Exactly solvable pieces for the SU(3) Heisenberg model on a planar tiling (3⁶; 3².6; 3².6.3².6.3².6), J = (1, 1, 1/2)

SU(3) spins, each with three colours, sit on an infinite planar tiling with the polygons (3⁶; 3².6; 3².6.3².6.3².6) around its vertices. Its 2D cell has five sites (A, B, C1 to C3), and C1(1,0) is C1 shifted by (1,0) cells. Each cell's twelve bonds form three symmetry classes:
class 1, J₁ = 1: B–C1, B–C2, B–C3 (making three-arm stars)
class 2, J₂ = 1: A–C1, A–C1(1,0), A–C2(1,0), A–C2(0,1), A–C3, A–C3(0,1) (making a connected net)
class 3, J₃ = 1/2: A–B, A–B(1,0), A–B(0,1) (making a connected net)
H = Σ J Pᵢⱼ counts each bond once, and Pᵢⱼ swaps two sites' colours. Bound the ground-state energy per site, e.

Decimal bounds are rounded outwards (lower ones down, upper ones up). Gaps and percentages come from the printed numbers.

Let pₖ be the mean of ⟨P⟩ over class k. The classes have 3/5, 6/5 and 3/5 bonds per site, so e = (3/5)p₁ + (6/5)p₂ + (3/10)p₃. An operator inequality on a small piece, averaged over its symmetry copies, constrains p₁, p₂ and p₃ in any state. Minimizing e under such constraints gives a lower bound. A piece's sites are numbered as listed. The sum C of all swaps within a set equals Σ (column − row) over the boxes of its Young diagram, which has at most three rows, and subsets' diagrams combine by the Littlewood–Richardson rule. Diagrams are given by row lengths, in the order of the C terms.

Single bonds allow −1 ≤ p₁, p₂, p₃ ≤ 1, so e ≥ −21/10, with the optimum p = (−1, −1, −1).

Stars.
(a) On the four-arm star {B, A, C1, C2, C3}, P₁₂+P₁₃+P₁₄+P₁₅ = C(1…5) − C(2…5) has minimum −2, at [2,2,1] [2,2] (C = −2, 0) and [3,1,1] [3,1] (C = 0, 2), and next −1, at [4,1] [4] (C = 5, 6). Its bonds 1–3, 1–4, 1–5 (class 1) and 1–2 (class 3) give 3p₁ + p₃ ≥ −2, which the last optimum's −4 violates.
(b) On the six-arm star {A, C1, C3, C1(1,0), C2(1,0), C2(0,1), C3(0,1)}, P₁₂+P₁₃+P₁₄+P₁₅+P₁₆+P₁₇ = C(1…7) − C(2…7) has minimum −2, at [3,3,1] [3,3] (C = 1, 3), [4,2,1] [4,2] (C = 3, 5) and [5,1,1] [5,1] (C = 7, 9), and next −1. Its six bonds of class 2 give 6p₂ ≥ −2, which the last optimum's −6 violates.
(c) The six-arm star {B, A, C1, C2, C3, A(−1,0), A(0,−1)} has the levels of (b). Its bonds 1–3, 1–4, 1–5 (class 1) and 1–2, 1–6, 1–7 (class 3) give 3p₁ + 3p₃ ≥ −2, which the last optimum's −6 violates.
By (a), (b) and (c), e = (3/20)(3p₁ + p₃) + (1/5)(6p₂) + (1/20)(3p₁ + 3p₃) ≥ −3/10 − 2/5 − 1/10 = −4/5, now at p = (−2/3, −1/3, 0).

Simplices gain nothing, as p = (−2/3, −1/3, 0) still satisfies the one inequality kept for these pieces: p₁ + p₂ + p₃ ≥ −3, from equal weights on the triangle {A, B, C3}.

Complete multipartite pieces.
(d) On the square {A, B, C1, C3} (opposite corners first), P₁₃+P₁₄+P₂₃+P₂₄ = C(1…4) − C(3,4) − C(1,2) has minimum −2, at [2,1,1] [2] [1,1] (C = −2, 1, −1) and [2,2] [2] [2] (C = 0, 1, 1), up to swapping like groups of sites, and next 0, for example at [2,1,1] [1,1] [1,1] (C = −2, −1, −1). Its bonds 2–3, 2–4 (class 1) and 1–3, 1–4 (class 2) give 2p₁ + 2p₂ ≥ −2, which the last optimum's −2 just meets.
They gain nothing, as p = (−2/3, −1/3, 0) still satisfies both inequalities kept for these pieces. The other is 2p₂ + 2p₃ ≥ −2, from equal weights on the square {A, A(1,0), B(1,0), C1(1,0)} (opposite corners first).

Pieces with weighted inner bonds gain nothing, as p = (−2/3, −1/3, 0) still satisfies all 44 inequalities kept for these pieces, which aren't listed here.

Trial states give upper bounds.
A group of n sites, antisymmetrized in n colours, has P = −1 inside. Between groups of n and m sites with s colours in common, ⟨P⟩ = s/(nm).
Colour {A, B, C3} with 1,2,3, {C1} with 1, {C2, A(0,−1), C1(0,−1)} with 1,2,3 and {B(0,1), C2(0,1), C3(0,1)} with 1,2,3, and repeat by (1,0) and (1,−2). Then p₁ = (3 × (−1) + 3 × 1/3)/6 = −1/3, p₂ = (3 × (−1) + 9 × 1/3)/12 = 0 and p₃ = (−1 + 5 × 1/3)/6 = 1/9, so e ≤ −1/6 < −0.1666.
Random colours have e = 7/10, and the trial state gains 13/15 on that.

Each row keeps the pieces above it, except in the last column. Gaps run from the exact fractions above to the −1/6 of the trial state, relative to that gain.
pieces added | inequalities kept for these pieces (the strongest for each left side) | e ≥ | gap | e ≥ from these and single bonds
single bonds | 6 | −2.1000 | 223% | −2.1000
stars | 15 | −0.8000 | 73% | −0.8000
simplices | 1 | −0.8000 | 73% | −2.1000
complete multipartite pieces | 2 | −0.8000 | 73% | −1.2000
pieces with weighted inner bonds | 44 | −0.8000 | 73% | −1.1000
The last column also rests on:
  2p₁ + 6p₂ + p₃ ≥ −5, from weights 3 (2–3, 2–4) and 1 (1–2, 1–3, 1–4) on the braced square {B, A, C1, C3}
  p₁ + 6p₂ + 2p₃ ≥ −5, from weights 3 (2–3, 2–4) and 1 (1–2, 1–3, 1–4) on the braced square {B, C1, A, A(−1,0)}
  3p₁ + 4p₂ + p₃ ≥ −4, from weights 2 (3–4, 3–5) and 1 (1–2, 1–3, 1–4, 1–5) on the 5-site piece {B, C2, A, C1, C3}
  for complete multipartite pieces, e = (3/10)p₂ + (3/10)(2p₁ + 2p₂) + (3/20)(2p₂ + 2p₃) ≥ −3/10 − 3/5 − 3/10 = −6/5
  for pieces with weighted inner bonds, e = (1/20)(2p₁ + 6p₂ + p₃) + (1/20)(p₁ + 6p₂ + 2p₃) + (3/20)(3p₁ + 4p₂ + p₃) ≥ −1/4 − 1/4 − 3/5 = −11/10
Of the inequalities kept in all rows together, 53 aren't printed above, as no bound in the table needs them.

So −0.8000 ≤ e ≤ −0.1666. The trial state leaves slack 10/9 in (a), 2 in (b) and 4/3 in (c). Multiplied by 3/20, 1/5 and 1/20, that is 26%, 63% and 11% of the gap of 19/30. With e ≤ −1/6, single bonds and the lettered inequalities force p₁ ≤ 0.889; −0.334 ≤ p₂ ≤ 0.195.

With unweighted pieces alone, the bound depends on the number of colours as follows:
colours | inequalities that decide | e ≥
2 | 3p₁ ≥ −1 (three-arm star); 6p₂ ≥ −1 (six-arm star); p₁ + p₂ + p₃ ≥ 0 (triangle) | −1/4
3 | 3p₁ + p₃ ≥ −2 (four-arm star); 6p₂ ≥ −2 (six-arm star); 3p₁ + 3p₃ ≥ −2 (six-arm star) | −4/5
4 | 3p₁ + p₃ ≥ −3 (four-arm star); 6p₂ ≥ −3 (six-arm star); 3p₁ + 3p₃ ≥ −3 (six-arm star) | −6/5
5 | p₁ ≥ −1 (bond); 6p₂ ≥ −4 (six-arm star); 6p₂ + 3p₃ ≥ −4 (nine-arm star) | −7/5
6 | p₁ ≥ −1 (bond); 6p₂ ≥ −5 (six-arm star); 6p₂ + 3p₃ ≥ −5 (nine-arm star) | −8/5
8 | p₁ ≥ −1 (bond); p₂ ≥ −1 (bond); 6p₂ + 3p₃ ≥ −7 (nine-arm star) | −19/10